The vertical singlet–triplet gap of HON, by partitioning

HON lies in the yz plane, with z pointing from O to N and H on the +y side. It has O–H = 0.98 Å, O–N = 1.31 Å and ∠HON = 109°. Ĥ is the Coulomb Hamiltonian of 12 electrons (4 more are frozen) in 9 orbitals: 3a′² 4a′² 5a′² 1a″² 6a′² 7a′¹ 2a″¹ of Hartree–Fock (ROHF) in cc-pVDZ, and the 2 virtual combinations closest to the STO-3G space. Its rounded integrals define a finite-basis problem, not the continuum one. Energies are in mEh, with totals counted from E(ROHF) = −129.804 Eh. The spin-averaged Fock levels are 3a′ −1475 (66% on O), 4a′ −970 (50% on N), 5a′ −699 (64% on O), 1a″ −606 (89% on O), 6a′ −591 (53% on N), 7a′ −151 (94% on N), 2a″ −123 (89% on N), 8a′ 490 (55% on H) and 9a′ 609 (49% on N). Percentages are uncertified weights of orbitals on atoms and, below, of vectors in excitations i → a of the ROHF determinant (only the largest are listed). The active orbitals are then relaxed to minimize the mean energy of the two states below (CASSCF), and keep their names.

Bound G = E(triplet) − E(singlet) between the lowest states of each spin in these orbitals (labels in Cs), from growing sets of perturbatively selected configurations. Bounds are rounded outwards. Widths are taken from the printed bounds; other table entries, intermediate steps and diagnostics use unrounded values.

As an exception, the bounds on G come from the printed bounds on the two energies. The Ritz bound U is rounded up.

Each set starts from the heaviest configuration in its spin's lowest state, as found by an untimed diagonalization. The kept configurations give a Ritz bound U, with residual r. Replacing Ĥ's block among the others by anything smaller gives a lower bound, as a small Schur complement. Two choices are a flat floor q, and a scaled diagonal U + κ(D − U), with D each configuration's mean energy. The best q and κ are found from that whole block, and proved by Cholesky factorizations. For small r, the scaled bound is usually about U − e₂/κ, where e₂ = Σr²/(D − U) is the second-order correction.

The singlet (1316 ¹A′ states) starts from 2a″ → 7a′. Left outside is a state that is 93% 7a′ → 2a″, too low for a useful κ. With a residual norm of 456.73 and q = 38, the flat bound is 52.88 − √(14.88² + 456.73²) ≈ −404.1.
kept | ms | U | ‖r‖ | q | flat bound | e₂ | κ | scaled bound | state that limits κ
1 | 800 | 67.8 | 457 | 38 | −404.1 | – | – | – | 93% 7a′ → 2a″
7 | 2000 | 31.7 | 410 | 269 | −316.0 | 82.7 | 0.46 | −138.1 | 28% 2a″ → 8a′
24 | 1700 | −3.8 | 319 | 270 | −258.1 | 43.7 | 0.48 | −90.9 | 33% 2a″ → 8a′
87 | 1200 | −41.7 | 146 | 277 | −196.9 | 7.26 | 0.53 | −58.7 | 74% 6a′ → 2a″
243 | 1500 | −46.5 | 94.6 | 718 | −61.2 | 2.64 | 0.65 | −51.1 | 31% 7a′ 2a″ → 8a′ 9a′
592 | 2500 | −49.04 | 33.6 | 996 | −50.30 | 0.285 | 0.70 | −49.48 | 26% 4a′ 7a′ 2a″ → 8a′² 9a′
With 243 kept, the scaled bound is 1.8 under the uncertified −49.327, and the flat one 12. Plain U − e₂ is no bound: with 24 kept it gives −47.5, above that −49.327.

The triplet (1722 ³A″ states) starts from ROHF's occupations. Its largest second-order terms are 8.11 (1a″ 6a′ → 2a″ 9a′), 6.59 (6a′² → 9a′²) and 4.47 (5a′² → 8a′²). With a residual norm of 419.81 and q = 160, the flat bound is 82.93 − √(77.07² + 419.81²) ≈ −343.9.
kept | ms | U | ‖r‖ | q | flat bound | e₂ | κ | scaled bound | state that limits κ
1 | 3900 | 5.9 | 420 | 160 | −343.9 | 94.5 | 0.36 | −192.8 | 66% 6a′ → 7a′
8 | 4000 | −9.8 | 380 | 162 | −316.3 | 72.3 | 0.38 | −165.5 | 63% 6a′ → 7a′
28 | 3400 | −26.3 | 341 | 163 | −301.6 | 53.2 | 0.40 | −147.9 | 61% 6a′ → 7a′
107 | 3000 | −58.8 | 202 | 164 | −287.5 | 17.4 | 0.44 | −98.3 | 59% 6a′ → 7a′
305 | 2800 | −75.4 | 78.1 | 536 | −88.6 | 1.77 | 0.64 | −78.5 | 24% 4a′ 1a″ → 7a′ 2a″
781 | 5700 | −76.95 | 30.9 | 604 | −78.62 | 0.268 | 0.71 | −77.35 | 29% 1a″ 2a″ → 7a′ 9a′
With 305 kept, the scaled bound is 1.3 under the uncertified −77.223, and the flat one 11. Plain U − e₂ is no bound: with 107 kept it gives −76.2, above that −77.223. Ignoring the signs outside the kept 305, as Gershgorin's discs do, would cut κ from 0.64 to −0.59.

Factorizations show that no other symmetry of either spin in this space falls below its bound. Row by row, with the better lower bound, G lies in [−260.6, 410.0], [−197.2, 128.3], [−144.1, 64.6], [−56.6, −0.1], [−32.0, −24.3] and [−28.31, −27.47]. The last is [−0.771, −0.747] eV, with a width of 3.0% of the uncertified |G| = 27.90 mEh. In this space the triplet is lower, as row 4 is the first to show.

Varying ∠HON, with new orbitals and about 45% kept:
∠HON | singlet | energy | triplet | energy | G
90° | ¹A′, 87% 2a″ → 7a′ | [−38.31, −37.93] | ³A″, 95% ROHF's occupations | [−69.33, −68.99] | [−31.40, −30.68]
109° | ¹A′, 88% 2a″ → 7a′ | [−49.48, −49.04] | ³A″, 95% ROHF's occupations | [−77.35, −76.95] | [−28.31, −27.47]
130° | ¹A′, 87% 2a″ → 7a′ | [−33.76, −33.14] | ³A″, 95% ROHF's occupations | [−64.30, −63.77] | [−31.16, −30.01]
150° | ¹A′, 84% 2a″ → 7a′ | [0.53, 1.06] | ³A″, 94% ROHF's occupations | [−39.83, −39.37] | [−40.89, −39.90]
170° | ¹A′, 63% 2a″ → 7a′ | [32.64, 33.00] | ³A″, 94% ROHF's occupations | [−17.59, −17.30] | [−50.59, −49.94]

So G is higher at 109° than at any other value shown.